The 1sσ level of CB¹⁰⁺ at R = 0.8 bohr

An electron in ℝ³ has H = −½Δ − 6/r_A − 5/r_B in atomic units, with A and B fixed 0.8 apart. In ξ = (r_A+r_B)/0.8 and η = (r_B−r_A)/0.8, 1sσ has axial angular momentum m = 0, no node in ξ and no node in η. We enclose the 1sσ eigenvalue E.

Bounds are rounded outwards (lower ones down, upper ones up). Gaps and percentages come from the printed numbers, unless stated otherwise.

At R = 0 the level is the 1s state of charge 11, at −121/2. At large R, 1sσ becomes A's n = 1 parabolic state with n₁ = 0, n₂ = 0, at −18. The multipole series −18 − 5/R estimates −24.25, without proof.

With E = −(25/8)p², 2r_Ar_B(H−E) splits into
X = −∂(ξ²−1)∂ + p²(ξ²−1) − 8.8ξ on ξ > 1 and Y = −∂(1−η²)∂ + p²(1−η²) − 0.8η on |η| < 1.
Let α be X's lowest eigenvalue, and β Y's lowest. Both grow with p, and they cancel at the p of 1sσ. So any p and λ with α ≥ λ ≥ −β prove E ≥ −(25/8)p², and the reverse inequalities prove the reverse.

For a lower bound take p = 2.81 and λ = −3.8, and put ν = 8.8/2p = 440/281 and x = 5.62(ξ−1). Expand in Laguerre functions, f = e^(−x/2) Σ cₖLₖ(x). X is the diagonal 11.24(k+1/2) − ν(ν−1) − 8.8, plus D†D with D = x d/dx + x/2 − 159/281. D†D is a sum of squares that link neighbouring k. Dropping the squares that reach k ≥ 2 can only lower X + 3.8. It leaves a diagonal tail ≥ 22.2 and this form, exact in the proof and rounded here:
−0.2660c₀² + 10.97c₁² + (0.5658c₀ + c₁)².
Gaussian elimination, here and below on the exact form, gives the pivots 0.0542 (c₀), 6.06 (c₁). Each negative one counts an eigenvalue under λ, and with no negative pivot, α ≥ −3.8.

On series Σ (2l+1)uₗPₗ(η) of Legendre polynomials, Y − 3.8 has the form Σ [(2l+1)(l²+l−4.6)uₗ² + 0.8(l+1)(uₗ−uₗ₊₁)² + 7.8961(l+1)(l+2)(uₗ−uₗ₊₂)²/(2l+3)]. Dropping the squares that reach l ≥ 6 leaves a tail ≥ 37.4 and this symmetric 6×6 band matrix:
l | diagonal | to l+1 | to l+2 | pivot
0 | 1.464 | −0.8 | −5.264 | 1.46
1 | 4.075 | −1.6 | −9.475 | 3.64
2 | 29.80 | −2.4 | −13.54 | 5.37
3 | 84.42 | −3.2 | −17.55 | 22.9
4 | 159.3 | −4 | – | 59.9
5 | 300.9 | – | – | 269
With no negative pivot, β ≥ 3.8 and E ≥ −(25/8)(2.81)² ≥ −24.68.

For an upper bound keep every square, but set the coefficients with k ≥ 2 or l ≥ 6 to zero, which can only raise α and β. At p = 2.79, λ = −3.8 and ν = 440/279, X + 3.8 gives
−0.3301c₀² + 10.83c₁² + (0.5771c₀ + c₁)² + (−0.4229c₁)²,
which is about −0.33 at (c₀, c₁) = (11, −1), so α < −3.8. Y − 3.8 gives Σ [(2l+1)(l²+l−4.6)uₗ² + 0.8(l+1)(uₗ−uₗ₊₁)² + 7.7841(l+1)(l+2)(uₗ−uₗ₊₂)²/(2l+3)], which is about −6.6 at (u₀, u₁, u₂, u₃, u₄, u₅) = (36, 15, 8, 2, 1, 0). So β < 3.8 and E < −24.32.

Keeping N Laguerre and L Legendre terms, and tuning p, gives these bounds on E. The spreads are the distances between the two bounds on α, and on β, at the true p.
N | L | α spread | β spread | lower | upper | gap/(−E) | time
0 | 0 | – | – | −71.0 | none | – | 6 ms
2 | 2 | 0.0004 | 5 | −62.2 | −21.7 | 165% | 7 ms
2 | 4 | 0.0004 | 0.5 | −26.9 | −24.3 | 11% | 7 ms
2 | 6 | 0.0004 | 0.004 | −24.503 | −24.486 | 0.069% | 6 ms
2 | 8 | 0.0004 | 8×10⁻⁶ | −24.4883 | −24.4866 | 0.0069% | 7 ms
3 | 8 | 5×10⁻⁶ | 8×10⁻⁶ | −24.486958 | −24.486908 | 0.00020% | 6 ms
4 | 10 | 1×10⁻⁷ | 6×10⁻⁹ | −24.48691315 | −24.48691269 | 1.9×10⁻⁶% | 8 ms
The first row, with no squares, solves 2p + 4.4/p − 19.36/p² = 9.6. With long cuts but one whole group of squares omitted, the bound is −61.8 without p²(1−η²) (152% too low), −26.0 without 0.8(1−η) (6.2% too low) and −25.6 without D†D (4.5% too low). The estimate −24.25 was 0.97% too high.

Uncertified, the eigenfunctions of X and Y for 1sσ have ⟨ξ⟩ = 1.196, ⟨ξ²⟩ = 1.469, ⟨η⟩ = 0.708 and ⟨η²⟩ = 0.634. So ⟨1/r_A⟩ = (5/2)(1.196 + 0.708)/(1.469 − 0.634) = 5.70, ⟨1/r_B⟩ = (5/2)(1.196 − 0.708)/(1.469 − 0.634) = 1.46. Their unrounded values give ⟨−½Δ⟩ = 17.0 and, by the virial theorem, dE/dR = 9.3.

Changing the number of ξ nodes from 0, cuts that reach a gap of 0.01% before rounding give:
level | ξ, η nodes | p | N | L | E
1sσ | 0, 0 | 2.8 | 2 | 7 | [−24.489, −24.486]
2sσ | 1, 0 | 1.7 | 4 | 5 | [−8.5794, −8.5786]
3sσ | 2, 0 | 1.2 | 5 | 5 | [−4.4941, −4.4939]
4sσ | 3, 0 | 0.94 | 7 | 4 | [−2.7708, −2.7704]
5sσ | 4, 0 | 0.78 | 11 | 4 | [−1.8789, −1.8788]
Written as −121/(2(n−δ)²), their midpoints have the quantum defects δ ≈ −0.572, −0.656, −0.669, −0.673 and −0.675.